Lower bounds from smaller clusters, for a negative biexciton with hole mass 1 and electron mass 50

Five point charges move in continuous three-dimensional space, with H = Σ pᵢ²/2mᵢ + Σᵢ<ⱼ qᵢqⱼ/rᵢⱼ and ħ = 1. Particles 1 to 5 have charges −1, −1, −1, +1, +1 and masses 50, 50, 50, 1, 1. E is the bottom of the spectrum, at zero total momentum. No exclusion principle is imposed, as if identical particles were bosons or all had different internal states. Labels such as 14 name groups of particles. Bound E by splitting H.

Bounds are rounded outwards (lower ones down, upper ones up). Gaps, and percentages of them, come from the printed numbers.

If H is split into pieces, E is at least the sum of their ground energies. An attraction −g/r with kinetic energy νk²/2, where the momentum k is conjugate to the separation, has the ground energy −g²/(2ν). An isolated pair has ν = 1/mᵢ + 1/mⱼ:
attracting pairs | g | ν | energy alone
14, 15, 24, 25, 34, 35 | 1 | 1.02 | −0.4902

Drop the repulsions (12, 13, 23, 45) and divide each particle's kinetic energy equally among its attractions. Rounded down, the pairs get ν₁₄ = ν₁₅ = ν₂₄ = ν₂₅ = ν₃₄ = ν₃₅ = 0.3433, so E ≥ −½[6 × 1/0.3433] ≥ −8.7388. Tuning the shares was found to gain under 1%.

At zero total momentum p₁ can be eliminated, and any combination Σcₙpₙ with cⱼ − cᵢ = 1 (and c₁ = 0) is conjugate to the separation of i and j. A semidefinite program picks
k₁₄ = 0.155p₂ + 0.155p₃ + p₄ + 0.106p₅, ν₁₄ = 0.416
k₁₅ = 0.155p₂ + 0.155p₃ + 0.106p₄ + p₅, ν₁₅ = 0.416
k₂₄ = −0.155p₂ + 0.845p₄ − 0.049p₅, ν₂₄ = 0.416
k₂₅ = −0.155p₂ − 0.049p₄ + 0.845p₅, ν₂₅ = 0.416
k₃₄ = −0.155p₃ + 0.845p₄ − 0.049p₅, ν₃₄ = 0.416
k₃₅ = −0.155p₃ − 0.049p₄ + 0.845p₅, ν₃₅ = 0.416
To three decimals, Σνk² is 0.04p₂² + 0.04p₃² + 1.017p₄² + 1.017p₅² + 0.04p₂·p₃ + 0.04p₂·p₄ + 0.04p₂·p₅ + 0.04p₃·p₄ + 0.04p₃·p₅ + 0.039p₄·p₅, and twice the kinetic energy is 0.04p₂² + 0.04p₃² + 1.02p₄² + 1.02p₅² + 0.04p₂·p₃ + 0.04p₂·p₄ + 0.04p₂·p₅ + 0.04p₃·p₄ + 0.04p₃·p₅ + 0.04p₄·p₅. Unrounded, the latter minus the former is positive semidefinite. So E ≥ −½[6 × 1/0.416] ≥ −7.2116.

A triple can also keep part of a repulsion. Each takes a positive part of the kinetic form, which fixes its three ν (rounded here, with their shares of the isolated values; the rest of each is spent in triples that lack that pair). Its energy is at least inf (hφ)/φ for its Hamiltonian h and any φ > 0 (Barta). Here log φ is a polynomial of 255 terms in compactified distances, and Bernstein expansions verify the infimum. With optimized shares:
145 (and likewise 245, 345): potential −0.18/r₁₄ − 0.18/r₁₅ + (1/3)/r₄₅, with ν₁₄ = 0.09887 (9.7%), ν₁₅ = 0.09887 (9.7%), ν₄₅ < 0.00001. Its pair 14 alone would have −0.1639, and the triple is above −0.16409.
124 (and likewise 125, 134, 135, 234, 235): potential −0.41/r₁₄ − 0.41/r₂₄ + 0.5/r₁₂, with ν₁₄ = 0.2971 (29%), ν₂₄ = 0.2971 (29%), ν₁₂ < 0.0001. Its pair 14 alone would have −0.2829, and the triple is above −0.28715.
So E ≥ −3 × 0.16409 − 6 × 0.28715 ≥ −2.2152.

From above, 300 correlated Gaussians give E ≤ −1.2226, in ball arithmetic. Relative to that energy:
pieces | E ≥ | gap | seconds
pairs, equal shares | −8.7388 | 615% | –
pairs, mixed momenta | −7.2116 | 490% | 0.02
triples | −2.2152 | 81% | 48
Thus −2.2152 ≤ E ≤ −1.2226, from the row for triples. Triples close 83% of the gap that pairs leave.

The rest is uncertified. The triples' own trial energies add up to −2.1940, so up to about 2.1% of their gap comes from bounding them, and the rest from the splitting. With the repulsions dropped, the best triples would give about −6.90. In the Gaussian state the repulsion is 1.54 (12, 13, 23) and 0.546 (45), or 35% of the pairs' gap of 5.9890. Each triple's mean in that state exceeds its bound. The last column is the loss, relative to |E|, of the best splitting without that triple and its copies.
triple | mean | excess, over all copies | loss without it
145 (×3) | −0.00754 | 0.46965 | 15%
124 (×6) | −0.20000 | 0.52290 | 291%

The relaxations' optimal ⟨1/r⟩, beside the Gaussian state's:
pairs | coupling | pairs' optimum | triples' optimum | Gaussians
12, 13, 23 | +1 | dropped | 0.36 | 0.512
14, 15, 24, 25, 34, 35 | −1 | 2.40 | 0.91 | 0.755
45 | +1 | dropped | under 0.004 | 0.546